Anticommutation bounds for the Kitaev model in a field on a 12-site fragment of the body-centred cubic lattice

With Pauli matrices X, Y, Z on 12 sites, H is the sum of
−XᵢXⱼ on i–j = 1–4, 2–6, 3–5, 7–10, 8–12, 9–11
−3YᵢYⱼ on i–j = 2–4, 3–6, 5–7, 8–10, 9–12
−ZᵢZⱼ on i–j = 1–5, 3–4, 6–8, 7–11, 9–10
−2Zᵢ on every site
Bound its lowest eigenvalue E₀.

Bounds, including those on the stars' eigenvalues, are rounded outwards (lower ones down, upper ones up). Percentages come from the printed bounds.

The 28 terms alone give E₀ ≥ −11×1 − 5×3 − 12×2 = −50. If strings P anticommute in pairs, (Σ cP)² = Σ c². Split H into such groups, and add up their minima:
  −X₁X₄ − 3Y₂Y₄ − 2Z₄ ≥ −√14
  −X₂X₆ − 3Y₃Y₆ − 2Z₆ ≥ −√14
  −X₃X₅ − 2Z₅ ≥ −√5
  −X₇X₁₀ − 3Y₅Y₇ − 2Z₇ ≥ −√14
  −X₈X₁₂ − 3Y₈Y₁₀ − 2Z₈ ≥ −√14
  −X₉X₁₁ − 3Y₉Y₁₂ − 2Z₉ ≥ −√14
  the 11 terms left, one by one, ≥ −17
So E₀ ≥ −5×√14 − √5 − 5×1 − 6×2 ≥ −37.945.

Halving some terms between two groups does better:
  −0.5X₁X₄ − 1.5Y₂Y₄ − 2Z₄ ≥ −√6.5
  −0.5X₁X₄ − 2Z₁ ≥ −√4.25
  −0.5X₂X₆ − 1.5Y₂Y₄ − 2Z₂ ≥ −√6.5
  −0.5X₂X₆ − 1.5Y₃Y₆ − 2Z₆ ≥ −√6.5
  −0.5X₃X₅ − 1.5Y₃Y₆ − 2Z₃ ≥ −√6.5
  −0.5X₃X₅ − 1.5Y₅Y₇ − 2Z₅ ≥ −√6.5
  −0.5X₇X₁₀ − 1.5Y₅Y₇ − 2Z₇ ≥ −√6.5
  −0.5X₇X₁₀ − 1.5Y₈Y₁₀ − 2Z₁₀ ≥ −√6.5
  −0.5X₈X₁₂ − 1.5Y₈Y₁₀ − 2Z₈ ≥ −√6.5
  −0.5X₈X₁₂ − 1.5Y₉Y₁₂ − 2Z₁₂ ≥ −√6.5
  −0.5X₉X₁₁ − 1.5Y₉Y₁₂ − 2Z₉ ≥ −√6.5
  −0.5X₉X₁₁ − 2Z₁₁ ≥ −√4.25
  the 5 terms left, one by one, ≥ −5
So E₀ ≥ −10×√6.5 − 2×√4.25 − 5×1 ≥ −34.619.

Or split H into stars, each with the field on a site and half of each of its bonds. Their lowest eigenvalues are at least −2.55 for {1,2,11,12} and −2.959 for {3…10}, so E₀ ≥ −33.872.

From above, take a stabilizer state with Z₁ = Z₂ = Z₃ = Z₄ = Z₅ = Z₆ = Z₇ = Z₈ = Z₉ = Z₁₀ = Z₁₁ = Z₁₂ = +1. Then Z₁Z₅ = Z₁·Z₅ = +1, Z₃Z₄ = Z₃·Z₄ = +1, Z₆Z₈ = Z₆·Z₈ = +1, Z₇Z₁₁ = Z₇·Z₁₁ = +1 and Z₉Z₁₀ = Z₉·Z₁₀ = +1. The other 11 terms average 0, as each anticommutes with one of these (X₁X₄ with Z₁, X₂X₆ with Z₂, X₃X₅ with Z₃, X₇X₁₀ with Z₇, X₈X₁₂ with Z₈, X₉X₁₁ with Z₉, Y₂Y₄ with Z₂, Y₃Y₆ with Z₃, …). So E₀ ≤ −12×2 − 5×1 = −29.

A Lanczos vector on 4096 states certifies E₀ ≤ −33.27983. Relative to that upper bound, the groups are 4.0% off, the stars 1.8% and the stabilizer state 13%. A moment bound minimizes ⟨H⟩ requiring only ⟨O†O⟩ ≥ 0, for O in the span of 1 and:
  the 36 single Paulis (114 moments after symmetry): E₀ ≥ −34.639, 4.1% off
  the 28 terms, knowing only which anticommute (Lovász): E₀ ≥ −33.721, 1.3% off
  the terms, with their true products (178 moments): E₀ ≥ −33.384, 0.31% off
  + all strings on a site or bond (1536 moments, 2 s): E₀ ≥ −33.2816, 0.0053% off
  + products of touching terms (1961 moments, 3 s): E₀ ≥ −33.2804, 0.0017% off

Uncertified means of each type of term:
term | Lovász | last relaxation | a ground state
XX | 0.179 | 0.147 | 0.147
YY | 0.509 | 0.476 | 0.476
ZZ | 0.852 | 0.803 | 0.803
Z | 0.866 | 0.885 | 0.885